The ground-state spin of Mn₄Ni₂ as a fan of 4 triangles

Sites 1, 5 are Ni²⁺ (s = 1); sites 2, 3, 4, 6 are Mn²⁺ (s = 5/2). H = Σ J Sᵢ·Sⱼ over 9 bonds (model values, cm⁻¹):
J = 12 on 1–6, 5–6
J = 8 on 1–2, 4–5
J = 3 on 2–6, 3–6, 4–6
J = 1 on 2–3, 3–4
Without diagonalizing, which total spin from 0 to 12 has the least energy E(S)? M is the total Sᶻ.

Bounds are rounded outwards (lower ones down, upper ones up). Differences and the percentage come from the printed bounds.

Lieb–Mattis fails on the loop 1–2–6–1, with its 3 antiferromagnetic bonds. A best collinear state turns 2, 4, 6 down and frustrates 2–6, 4–6, for an energy −168.75 + 2×37.5 = −93.75 and |M| = 3.

S(A) sums the spins on the sites A, and a ⊗ b → c gives the sizes of two spins and of their sum. In a coupled state Sᵢ acts as gᵢS(A) (projection theorem), with g = 1 at first. Joining A to B adds the energy K times the product S(A)·S(B), where K = Σ J gᵢgⱼ over the bonds between them:
  Align S(1,3,5) to 9/2: g = 2/9 for s = 1 and 5/9 for s = 5/2.
  Align S(2,4) to 5: g = 1/2.
  S(1,3,5) with S₆, 9/2 ⊗ 5/2 → 2: product (6 − 24.75 − 8.75)/2 = −13.75, K = 2×12×(2/9) + 3×(5/9) = 7, energy −96.25; g scales by (24.75 − 13.75)/6 = 11/6 and −5/6.
  S(1,3,5,6) with S(2,4), 2 ⊗ 5 → 3: product (12 − 6 − 30)/2 = −12, K = 2×8×(11/27)×(1/2) + 2×1×(1/2)×(55/54) + 2×3×(−5/6)×(1/2) = 16/9, energy −64/3.
So min E ≤ −96.25 − 64/3 = −1411/12, with S = 3. A matrix-product state certifies E(3) ≤ −121.51. Any sector with a lower bound above that is out.

Split H − 25.5M into solvable pieces, whose minima add up to a lower bound. M′ is a piece's own M:
  5 S₁·S₂ − 12.5M′ is least at 1 ⊗ 5/2 → 3/2: 5×(−3.5) − 12.5×(3/2) = −36.25; likewise S₄·S₅
  S₂·S₃ − 5M′ is least at 5/2 ⊗ 5/2 → 4: 1.25 − 5×4 = −18.75; likewise S₃·S₄
  1.5 S₆·S(1,3) − 4.5M′ is least at 5/2 ⊗ 7/2 → 2: 1.5×(−9.25) − 4.5×2 = −22.875; likewise S₆·S(3,5)
  7.5 S₆·S(1,5) − 0.5M′ is least at 5/2 ⊗ 2 → 1/2: 7.5×(−7) − 0.5×(1/2) = −52.75
  1.5 S(1,2,6)² − 8M′ is least at spin 2: 1.5×6 − 8×2 = −7; likewise S(4,5,6)²
Bonds in several pieces get their full J: 5 + 3 = 8 on 1–2; 7.5 + 3 + 1.5 = 12 on 1–6; 2×1.5 = 3 on 3–6 (and bonds equivalent by symmetry). The pieces' fields total 12.5 + 8 + 4.5 + 0.5 = 25.5 on 1, 5; 12.5 + 8 + 5 = 25.5 on 2, 4; 2×5 + 2×4.5 = 19 on 3; 2×8 + 2×4.5 + 0.5 = 25.5 on 6. The field missing on single spins costs at most 6.5×(5/2) = 16.25. Subtract the squares' s(s+1) terms, 58.5. The sum is −2×36.25 − 2×18.75 − 2×22.875 − 52.75 − 2×7 − 16.25 − 58.5 = −297.25, so at M = S, E(S) ≥ −297.25 + 25.5S. That reaches −121.51 at S ≈ 6.89, and excludes S ≥ 7.

A moment bound minimizes ⟨H⟩ requiring only ⟨O†O⟩ ≥ 0 for spin polynomials O of a given degree (at degree 3, scalars and vectors on connected sites), and that S² acts as S(S+1) in the moments used. Optimality adds two facts about a sector's lowest state: ⟨[H, Sᵢ·Sⱼ×Sₖ]⟩ = 0, and ⟨[O, [H, O]]⟩ ≥ 0 for O = Σ c Sᵢ·Sⱼ. Certified bounds on E(S) (costs are for S = 3), with a dash where one wasn't run:
S | multiplets | degree 1 (9 moments, <0.1 s) ≥ | degree 2 (75, <0.1 s) ≥ | + optimality (75, 0.1 s) ≥ | + degree 3 (302, 0.6 s) ≥ | trial ≤
0 | 42 | −153.88 | −119.77 | – | – | –
1 | 117 | −156.52 | −121.06 | – | – | –
2 | 171 | −157.98 | −122.07 | −122.01 | −121.03 | −120.44
3 | 198 | −157.57 | −122.57 | −122.43 | −121.55 | −121.51
4 | 198 | −152.80 | −118.93 | −118.78 | −117.48 | −117.39
5 | 175 | −145.69 | −113.04 | – | – | –
6 | 137 | −135.76 | −104.02 | – | – | –
The spins not listed are already excluded.

Degree 1 removes none; degree 2 removes S = 0, 1, 4, 5 and 6; optimality removes none; degree 3 removes S = 2. E(3) is enclosed to 0.04 cm⁻¹ (0.033% of 121.51). So the ground state has S = 3, as the collinear state suggests. The lowest level of another spin lies between −121.06 + 121.51 = 0.45 and −120.44 + 121.55 = 1.11 cm⁻¹ higher.

Uncertified mean ⟨Sᶻᵢ⟩ at M = S = 3 in the last relaxation (trial state in brackets): −0.39 (−0.39) on {1,5}, 2.18 (2.19) on {2,4}, −1.02 (−1.04) on {3}, 0.43 (0.45) on {6}. Over all sites they add up to M, apart from rounding.